Temple's inequality for Rydberg atoms with blockade on a graph of five sites and five bonds

The bonds ⟨ij⟩ are 1–2, 1–3, 2–4, 3–4, 4–5. Each atom is 0 or 1 (excited, at energy δ), and bonded atoms are never both excited. Each allowed flip has amplitude −g. Enclose the lowest eigenvalue E₀ for
  (a) g = 1; δ = −3
  (b) g = 1; δ = −1

Bounds on energies and overlaps are rounded outwards (lower ones down, upper ones up). Percentages come from the rounded numbers as printed.

(a) No off-diagonal element is positive, so by Perron–Frobenius some ground state is nonnegative and has every symmetry. Up to the site permutation (2 3), the amplitudes (with their weights) are ψ₁ on 00000 (1), ψ₂ on 10000 (1), ψ₃ on 01000 (2), ψ₄ on 00010 (1), ψ₅ on 00001 (1), ψ₆ on 10010 (1), ψ₇ on 10001 (1), ψ₈ on 01100 (1), ψ₉ on 01001 (2), ψ₁₀ on 01101 (1). The weight w counts the configurations that share an amplitude. H is symmetric for the squared norm Σ wψ², and ⟨H⟩ = Σ wψ(Hψ)/Σ wψ². On the amplitudes, H acts as
  (Hψ)₁ = −ψ₂ − 2ψ₃ − ψ₄ − ψ₅
  (Hψ)₂ = −ψ₁ − 3ψ₂ − ψ₆ − ψ₇
  (Hψ)₃ = −ψ₁ − 3ψ₃ − ψ₈ − ψ₉
  (Hψ)₄ = −ψ₁ − 3ψ₄ − ψ₆
  (Hψ)₅ = −ψ₁ − 3ψ₅ − ψ₇ − 2ψ₉
  (Hψ)₆ = −ψ₂ − ψ₄ − 6ψ₆
  (Hψ)₇ = −ψ₂ − ψ₅ − 6ψ₇
  (Hψ)₈ = −2ψ₃ − 6ψ₈ − ψ₁₀
  (Hψ)₉ = −ψ₃ − ψ₅ − 6ψ₉ − ψ₁₀
  (Hψ)₁₀ = −ψ₈ − 2ψ₉ − 9ψ₁₀

Delete row and column 10. What is left maps (2, 2, 2, 1, 4, 2, 4, 3, 4) to (−11, −14, −15, −7, −26, −15, −30, −22, −30), so none of its levels is below the smallest entry-by-entry ratio of the second vector to the first (Barta). By interlacing, the second level of these equations is at least β = −15/2. Then ⟨(H − E₀)(H − β)⟩ ≥ 0 gives E₀ ≥ ⟨H⟩ − σ²/(β − ⟨H⟩), for a state of variance σ² with ⟨H⟩ < β (Temple), while E₀ ≤ ⟨H⟩.

ψ = (0, 0, 0, 0, 0, 0, 0, 1, 1, 4) has Hψ = (0, 0, −2, 0, −2, 0, 0, −10, −10, −39), and
  ⟨ψ|ψ⟩ = 1 + 2 + 16 = 19
  ⟨ψ|Hψ⟩ = −10 − 20 − 156 = −186
  ⟨Hψ|Hψ⟩ = 8 + 4 + 100 + 200 + 1521 = 1833
So ⟨H⟩ = −186/19 ≤ −9.7894 and σ² = 1833/19 − (186/19)² ≈ 0.6399. In terms of the three sums, Temple's bound is (β⟨ψ|Hψ⟩ − ⟨Hψ|Hψ⟩)/(β⟨ψ|ψ⟩ − ⟨ψ|Hψ⟩), so E₀ ≥ [−(15/2)·(−186) − 1833]/[−(15/2)·19 + 186] = −292/29 ≥ −10.0690.

ψ = (0, 0, 1, 0, 1, 0, 0, 3, 3, 10) has Hψ = (−3, 0, −9, 0, −9, 0, −1, −30, −30, −99), and
  ⟨ψ|ψ⟩ = 2 + 1 + 9 + 18 + 100 = 130
  ⟨ψ|Hψ⟩ = −18 − 9 − 90 − 180 − 990 = −1287
  ⟨Hψ|Hψ⟩ = 9 + 162 + 81 + 1 + 900 + 1800 + 9801 = 12754
So ⟨H⟩ = −1287/130 = −99/10 = −9.9 and σ² = 12754/130 − (1287/130)² ≈ 0.0977. Then E₀ ≥ [−(15/2)·(−1287) − 12754]/[−(15/2)·130 + 1287] = −6203/624 ≥ −9.9408. This state's squared overlap with the ground state is at least (β − ⟨H⟩)/(β − E₀) (Eckart), and so by the lower bound at least 0.983.

Hence −9.9408 ≤ E₀ ≤ −9.9, a gap of 4.5% of the trial energy's depth below the best unsymmetrized configuration (at −9). Numerically (uncertified) E₀ ≈ −9.9105, so the lower bound has 74% of the slack.

(b) Now
  (Hψ)₁ = −ψ₂ − 2ψ₃ − ψ₄ − ψ₅
  (Hψ)₂ = −ψ₁ − ψ₂ − ψ₆ − ψ₇
  (Hψ)₃ = −ψ₁ − ψ₃ − ψ₈ − ψ₉
  (Hψ)₄ = −ψ₁ − ψ₄ − ψ₆
  (Hψ)₅ = −ψ₁ − ψ₅ − ψ₇ − 2ψ₉
  (Hψ)₆ = −ψ₂ − ψ₄ − 2ψ₆
  (Hψ)₇ = −ψ₂ − ψ₅ − 2ψ₇
  (Hψ)₈ = −2ψ₃ − 2ψ₈ − ψ₁₀
  (Hψ)₉ = −ψ₃ − ψ₅ − 2ψ₉ − ψ₁₀
  (Hψ)₁₀ = −ψ₈ − 2ψ₉ − 3ψ₁₀

Delete row and column 9. What is left maps (4, 4, 3, 3, 3, 4, 4, 5, 5) to (−16, −16, −12, −11, −11, −15, −15, −21, −20), so β = −21/5.

ψ = (1, 1, 2, 0, 2, 0, 1, 2, 3, 4) has Hψ = (−7, −3, −8, −1, −10, −1, −5, −12, −14, −20), and
  ⟨ψ|ψ⟩ = 1 + 1 + 8 + 4 + 1 + 4 + 18 + 16 = 53
  ⟨ψ|Hψ⟩ = −7 − 3 − 32 − 20 − 5 − 24 − 84 − 80 = −255
  ⟨Hψ|Hψ⟩ = 49 + 9 + 128 + 1 + 100 + 1 + 25 + 144 + 392 + 400 = 1249
So ⟨H⟩ = −255/53 ≤ −4.8113 and σ² = 1249/53 − (255/53)² ≈ 0.4172. Then E₀ ≥ [−(21/5)·(−255) − 1249]/[−(21/5)·53 + 255] = −445/81 ≥ −5.4939.

ψ = (4, 2, 5, 1, 6, 1, 3, 8, 8, 13) has Hψ = (−19, −10, −25, −6, −29, −5, −14, −39, −40, −63), and
  ⟨ψ|ψ⟩ = 16 + 4 + 50 + 1 + 36 + 1 + 9 + 64 + 128 + 169 = 478
  ⟨ψ|Hψ⟩ = −76 − 20 − 250 − 6 − 174 − 5 − 42 − 312 − 640 − 819 = −2344
  ⟨Hψ|Hψ⟩ = 361 + 100 + 1250 + 36 + 841 + 25 + 196 + 1521 + 3200 + 3969 = 11499
So ⟨H⟩ = −2344/478 = −1172/239 ≤ −4.9037 and σ² = 11499/478 − (2344/478)² ≈ 0.0096. Then E₀ ≥ [−(21/5)·(−2344) − 11499]/[−(21/5)·478 + 2344] = −8271/1682 ≥ −4.9174. This state's squared overlap with the ground state is at least 0.980.

Hence −4.9174 ≤ E₀ ≤ −4.9037, a gap of 0.72% of the trial energy's depth below the best unsymmetrized configuration (at −3). Numerically E₀ ≈ −4.9064, so the lower bound has 80% of the slack.